Casimir inequalities for a spin-½ Heisenberg strip with two sites, two triangles and three squares per cell

Each cell n ∈ ℤ has spins aₙ and bₙ of length ½ (ħ = 1), and

H = Σₙ [aₙ·bₙ + bₙ·aₙ₊₁ + aₙ·bₙ₊₁ + bₙ·aₙ₊₂ + aₙ·aₙ₊₂].

Bound the ground-state energy per cell, e, in exact rationals by adding angular momenta.

Bounds and percentage ranges are rounded outwards (lower ends down, upper ends up), but a fraction's decimal after ≈ is rounded to the nearest. The gap and percentages come from the printed bounds.

Averaged over n, let x = ⟨aₙ·bₙ + bₙ·aₙ₊₁⟩/2, y = ⟨aₙ·bₙ₊₁ + bₙ·aₙ₊₂⟩/2 and z = ⟨aₙ·aₙ₊₂⟩, so that e = 2x + 2y + z. A block here is two groups of spins, with one coupling inside each and one between them. The pairs in a group of total length A add up to [A(A + 1) − Σs(s + 1)]/2, and groups of lengths A ≥ B have a scalar product in [−B(A + 1), AB]. A block's lowest level, averaged over its images under the lattice's symmetries, is a linear inequality on the means, and a linear program combines these.

Single bonds give x ≥ −3/4, y ≥ −3/4 and z ≥ −3/4, so e ≥ −3/2 − 3/2 − 3/4 = −15/4 = −3.75.

Blocks of three spins:
- b₁·(a₁ + a₂) ≥ −½×(1 + 1), so x ≥ −1/2 (the last optimum had −3/4).
- (a₁ + b₁ + a₃)² ≥ 3/4 (spin ½ or more) puts its three pairs' sum at or above (3/4 − 3×3/4)/2, so x + y + z ≥ −3/4 (was −9/4).
- b₂·(a₁ + a₄) ≥ −½×(1 + 1), so y ≥ −1/2 (was −3/4).
Then e = x + (x + y + z) + y ≥ −1/2 − 3/4 − 1/2 = −7/4 = −1.75. An optimal point is x = −1/2, y = −1/2, z = 1/4.

Blocks of four spins:
- b₁·(a₁ + a₂ + a₃) ≥ −½×(3/2 + 1), so 2x + y ≥ −5/4 (was −3/2).
- b₂·(a₁ + a₂ + a₄) ≥ −½×(3/2 + 1), so x + 2y ≥ −5/4 (was −3/2).
Then e = (1/3)(2x + y) + (1/3)(x + 2y) + (x + y + z) ≥ −5/12 − 5/12 − 3/4 = −19/12 ≈ −1.5833. An optimal point is x = −5/12, y = −5/12, z = 1/12.

Blocks of five spins:
- b₂·(a₁ + a₂ + a₃ + a₄) ≥ −½×(2 + 1), so x + y ≥ −3/4 (was −5/6).
Then e = (x + y) + (x + y + z) ≥ −3/4 − 3/4 = −3/2 = −1.5. An optimal point is x = −1/4, y = −1/2, z = 0. Such blocks of six gain nothing in x, y and z alone.

Bring in the uncoupled p = ⟨aₙ·aₙ₊₁⟩ and q = ⟨aₙ·aₙ₊₃⟩, which must cancel in the end:
- With a₁ + a₂ + a₃ + a₄ of length 0, 1 or 2, 4 b₂·(a₁ + a₂ + a₃ + a₄) + a₁·a₂ + a₁·a₃ + a₁·a₄ + a₂·a₃ + a₂·a₄ + a₃·a₄ is at least 0 − 3/2 = −3/2, −4 − 1/2 = −9/2 or −6 + 3/2 = −9/2, so 8x + 8y + 2z + 3p + q ≥ −9/2.
- With a₁ + a₃ of length 0 or 1, −2 a₂·(a₁ + a₃) + a₁·a₃ is at least 0 − 3/4 = −3/4 or −1 + 1/4 = −3/4, so z − 4p ≥ −3/4.
- With a₂ + a₄ of length 0 or 1, −2 a₁·(a₂ + a₄) + a₂·a₄ is at least 0 − 3/4 = −3/4 or −1 + 1/4 = −3/4, so z − 2p − 2q ≥ −3/4.
Then e = (2/5)(x + y + z) + (1/5)(8x + 8y + 2z + 3p + q) + (1/10)(z − 4p) + (1/10)(z − 2p − 2q) ≥ −3/10 − 9/10 − 3/40 − 3/40 = −27/20 = −1.35. An optimal point is x = −3/20, y = −9/20, z = −3/20, p = 3/20, q = 3/20.

Bring in the uncoupled r = ⟨aₙ·bₙ₊₂ + bₙ·aₙ₊₃⟩/2 and t = ⟨aₙ·aₙ₊₄⟩, which must cancel in the end:
- With a₁ + a₂ + b₂ + a₄ of length 0, 1 or 2, −2 a₅·(a₁ + a₂ + b₂ + a₄) + a₁·a₂ + a₁·b₂ + a₁·a₄ + a₂·b₂ + a₂·a₄ + b₂·a₄ is at least 0 − 3/2 = −3/2, −1 − 1/2 = −3/2 or −2 + 3/2 = −1/2, so x + 2y + z − p − q − 2r − 2t ≥ −3/2.
- With a₂ + a₄ of length 0 or 1, (a₂ + a₄)·(b₁ + b₂ + b₃ + b₄) + 3 a₂·a₄ is at least 0 − 9/4 = −9/4 or −3 + 3/4 = −9/4, so 4x + 2y + 3z + 2r ≥ −9/4.
- (a₁ + b₂ + a₄)² ≥ 3/4 (spin ½ or more) puts its three pairs' sum at or above (3/4 − 3×3/4)/2, so 2y + q ≥ −3/4.
- With a₁ + a₃ + a₅ and a₂ + a₄ of lengths (½, 0), (½, 1), (3/2, 0) or (3/2, 1), −6 (a₂ + a₄)·(a₁ + a₃ + a₅) + 4 (a₁·a₃ + a₁·a₅ + a₃·a₅) + 3 a₂·a₄ is at least 0 − 3 − 9/4 = −21/4, −3 − 3 + 3/4 = −21/4, 0 + 3 − 9/4 = 3/4 or −9 + 3 + 3/4 = −21/4, so 11z − 24p − 12q + 4t ≥ −21/4.
Then e = (70/263)(x + y + z) + (52/263)(8x + 8y + 2z + 3p + q) + (8/263)(x + 2y + z − p − q − 2r − 2t) + (8/263)(4x + 2y + 3z + 2r) + (4/263)(2y + q) + (13/263)(z − 4p) + (4/263)(11z − 24p − 12q + 4t) ≥ −105/526 − 234/263 − 12/263 − 18/263 − 3/263 − 39/1052 − 21/263 = −1401/1052 ≈ −1.3317. An optimal point is x = −189/1052, y = −423/1052, z = −177/1052, p = 153/1052, q = 57/1052, r = −117/1052, t = 195/1052.

All two-group blocks of up to six among nine consecutive spins (ordered a₁, b₁, a₂, …), with 12 unknowns, give e ≥ −1.3242 from 11 inequalities, a separate certificate that is not printed. The uncoupled p, q, r and t were picked with hindsight, by trying subsets of the means in this program's certificate.

From above, take products of blocks in which two groups at full length are coupled to their least total spin. The projection theorem gives the moments, and a bond between blocks has their product. Periods of 1, 2, 3 and 4 cells were searched.
- Single spins, repeated every cell: point a₁ up and b₁ down. Then x = −1/4, y = −1/4 and z = 1/4, so e ≤ −3/4 = −0.75.
- Pairs: nothing lower was found.
- Up to four spins, repeated every two cells: couple a₁ + a₂ (spin 1) with b₁ + b₂ (spin 1) to a singlet, so that, for example, ⟨a₁·b₁⟩ = −1/2. Then x = (−3×1/2 + 0)/4 = −3/8, y = (−1/2 + 3×0)/4 = −1/8 and z = 0, so e ≤ −1.

Numerically, weighted clusters of 13 spins certify e ≥ −1.224 (5 s for the best cluster tried), and a matrix-product state of bond dimension 32 certifies e ≤ −1.198 (1 s). The gap between the rational bounds −1.3242 (from all two-group blocks) and −1 is 0.324, about 27% of |e| ≈ 1.198. By the numerical bounds, the rational lower bound's own error is 30 to 39% of that gap.

The matrix-product state has x = −0.374, y = −0.305, z = 0.161, p = 0.217, q = 0.117, r = −0.128 and t = 0.082 (uncertified). Its excess over −1401/1052 is the sum of each inequality's slack times its multiplier:

inequality | slack | multiplier | product
x + y + z ≥ −3/4 | 0.232 | 70/263 | 0.062
8x + 8y + 2z + 3p + q ≥ −9/2 | 0.158 | 52/263 | 0.031
x + 2y + z − p − q − 2r − 2t ≥ −3/2 | 0.435 | 8/263 | 0.013
4x + 2y + 3z + 2r ≥ −9/4 | 0.371 | 8/263 | 0.011
2y + q ≥ −3/4 | 0.257 | 4/263 | 0.004
z − 4p ≥ −3/4 | 0.043 | 13/263 | 0.002
11z − 24p − 12q + 4t ≥ −21/4 | 0.737 | 4/263 | 0.011

These products, from the rounded means, add up to 0.134.

With coupling J on the z bonds, e = 2x + 2y + Jz. Keep to coupled pairs. Other blocks then matter too:
- a₃·(a₁ + a₅) ≥ −½×(1 + 1), so z ≥ −1/2.

J | optimal x, y, z | e ≥
0 to 2 | −1/4, −1/2, 0 | −3/2
2 to 4 | 0, −1/4, −1/2 | −1/2 − (1/2)J